Free energy of the repulsive lattice gas on the pyrochlore lattice

The infinite pyrochlore lattice has sites A, B, C and D in each cell (x,y,z). The bonds are A–B, A–B(−1,0,0), A–C, A–C(0,−1,0), A–D, A–D(0,0,−1), B–C, B–C(1,−1,0), B–D, B–D(1,0,−1), C–D, C–D(0,1,−1) and their translates, where a bare letter means cell 0. Each site holds n = 0 or 1 particles. The Boltzmann weight has a factor (2/3)^(nᵢnⱼ) for each bond. Z sums these weights on a box of N sites with free boundaries. Bound p = lim (ln Z)/N, which is −βf per site.

Bounds are rounded outwards (lower ones down, upper ones up). Gaps and percentages come from the printed numbers.

Give the states 0, 1 independent probabilities (9/13, 4/13) on every site. By Gibbs–Bogoliubov, p is at least any state's entropy plus its mean log weight, here 0.6172 + (48/169) ln(2/3), so p ≥ 0.5020.

Order the sites by z, then y, then x, then letter, and write the weight as a product of one factor W per site, which depends on that site and on a few earlier ones, its shield. Summing over the last site turns its W into a number R(shield), and so on backwards, so each site multiplies Z by between min R and max R. Moving a positive factor from some sites in one W to their translates in another leaves p unchanged, and can make R more even. Each site is numbered 0, and its shield 1, 2, … is the first k of its list.
A: B(−1,0,0), C(0,−1,0), D(0,0,−1), D(0,1,−1), C(1,−1,0), D(1,0,−1), D(1,1,−1), D(−1,0,0), D(1,−1,0), D(0,−1,0)
B: A, C(1,−1,0), D(1,0,−1), D(0,1,−1), D(1,1,−1), C(2,−1,0), D(2,0,−1), D(1,−1,0), D(−1,0,0), D(0,−1,0)
C: B, A, D(0,1,−1), D(0,2,−1), D(−1,2,−1), D(1,1,−1), C(−1,0,0), D(−1,1,−1), D(−1,0,0), D(1,−1,0)
D: C, B, A, D(−1,0,0), D(1,−1,0), D(0,−1,0), D(1,1,−1), D(2,−1,0), D(0,1,−1), D(−1,−1,0)

With nothing moved, only the sites that interact with site 0 matter.
A: W = (2/3)^(n₀n₁ + n₀n₂ + n₀n₃), so R(000) = 2, R(001) = R(010) = R(100) = 1 + 2/3 = 5/3, R(011) = R(101) = R(110) = 1 + 4/9 = 13/9, R(111) = 1 + 8/27 = 35/27.
B: W = (2/3)^(n₀n₁ + n₀n₂ + n₀n₃), so R(000) = 2, R(001) = R(010) = R(100) = 1 + 2/3 = 5/3, R(011) = R(101) = R(110) = 1 + 4/9 = 13/9, R(111) = 1 + 8/27 = 35/27.
C: W = (2/3)^(n₀n₁ + n₀n₂ + n₀n₃), so R(000) = 2, R(001) = R(010) = R(100) = 1 + 2/3 = 5/3, R(011) = R(101) = R(110) = 1 + 4/9 = 13/9, R(111) = 1 + 8/27 = 35/27.
D: W = (2/3)^(n₀n₁ + n₀n₂ + n₀n₃), so R(000) = 2, R(001) = R(010) = R(100) = 1 + 2/3 = 5/3, R(011) = R(101) = R(110) = 1 + 4/9 = 13/9, R(111) = 1 + 8/27 = 35/27.
Hence 35/27 × 35/27 × 35/27 × 35/27 ≤ e^(4p) ≤ 2 × 2 × 2 × 2, and 0.259 ≤ p ≤ 0.694.

At k = 3, move factors from 1 of A to 0 of B; 1 of B to 0 of A; 2 of C to 0 of A; 1 of C to 0 of B; 3 of C to 0 of D; 3 of D to 0 of A; 2 of D to 0 of B and 1 of D to 0 of C.
A: W = (2/3)^(n₀n₁ + n₀n₂ + n₀n₃) · (7/6)^(−n₀ + n₁) · (7/8)^(2n₀), so R(000) = 1 + 21/32 = 53/32, R(001) = R(010) = 1 + 7/16 = 23/16, R(011) = 1 + 7/24 = 31/24, R(100) = 7/6 + 49/96 = 161/96, R(101) = R(110) = 7/6 + 49/144 = 217/144, R(111) = 7/6 + 49/216 = 301/216.
B: W = (2/3)^(n₀n₁ + n₀n₂ + n₀n₃) · (6/7)^(n₀ − n₁) · (7/8)^(2n₀), so R(000) = 1 + 21/32 = 53/32, R(001) = R(010) = 1 + 7/16 = 23/16, R(011) = 1 + 7/24 = 31/24, R(100) = 7/6 + 49/96 = 161/96, R(101) = R(110) = 7/6 + 49/144 = 217/144, R(111) = 7/6 + 49/216 = 301/216.
C: W = (2/3)^(n₀n₁ + n₀n₂ + n₀n₃) · (8/7)^(−n₀ + n₁ + n₂ + n₃), so R(000) = 1 + 0.875 = 1.875, R(001) = R(010) = R(100) = 1.143 + 0.667 = 1.810, R(011) = R(101) = R(110) = 1.306 + 0.508 = 1.814, R(111) = 1.493 + 0.387 = 1.880.
D: W = (2/3)^(n₀n₁ + n₀n₂ + n₀n₃) · (7/8)^(n₀ − n₁ − n₂ − n₃), so R(000) = 1 + 0.875 = 1.875, R(001) = R(010) = R(100) = 1.143 + 0.667 = 1.810, R(011) = R(101) = R(110) = 1.306 + 0.508 = 1.814, R(111) = 1.493 + 0.387 = 1.880.
Hence, rounding outwards, 31/24 × 31/24 × 1.809 × 1.809 ≤ e^(4p) ≤ 161/96 × 161/96 × 1.880 × 1.880, and 0.424 ≤ p ≤ 0.575.

Next, arbitrary moved factors are optimized for each side separately, the lower one by a local search. The upper bound is then the Markov entropy decomposition, which replaces the entropy per site by that of a site given its shield. Gaps are relative to Δ = p − 0.3890, the gain over uniformly random states, which is 0.124 at the midpoint of the best bounds.
k | shield states | p ≥ | p ≤ | gap/Δ | time
3 | 32 | 0.5098 | 0.5151 | 4.3% | 0.2 s
4 | 64 | 0.5110 | 0.5141 | 2.5% | 0.2 s
5 | 128 | 0.5116 | 0.5140 | 1.9% | 0.2 s
6 | 256 | 0.51233 | 0.51279 | 0.37% | 0.2 s
7 | 512 | 0.51243 | 0.51269 | 0.21% | 0.3 s
8 | 1,024 | 0.51252 | 0.51264 | 0.097% | 0.9 s
9 | 2,048 | 0.512530 | 0.512625 | 0.077% | 2 s
10 | 4,096 | 0.512539 | 0.512619 | 0.065% | 6 s

The Bethe approximation, 0.5138, lies 0.95% of Δ above the best upper bound. At k = 7, the upper bound is 0.694 with nothing moved, 0.5355 with one-site factors, 0.51283 with pairs and 0.51269 with triples, as with all factors.

The local distribution that attains the k = 10 upper bound has, uncertified, ⟨nᵢnⱼ⟩ = 0.087 and ⟨nᵢ⟩ = 0.321, against 0.095 and 0.308 in the product state. With an added weight w^(nᵢ) for each site, w = 50/51 gives p ≤ 0.506284 and w = 51/50 gives p ≤ 0.519008. As p is convex in ln w, with slope ⟨nᵢ⟩, chords to p ≥ 0.512539 prove 0.315 ≤ ⟨nᵢ⟩ ≤ 0.327, averaged over sites.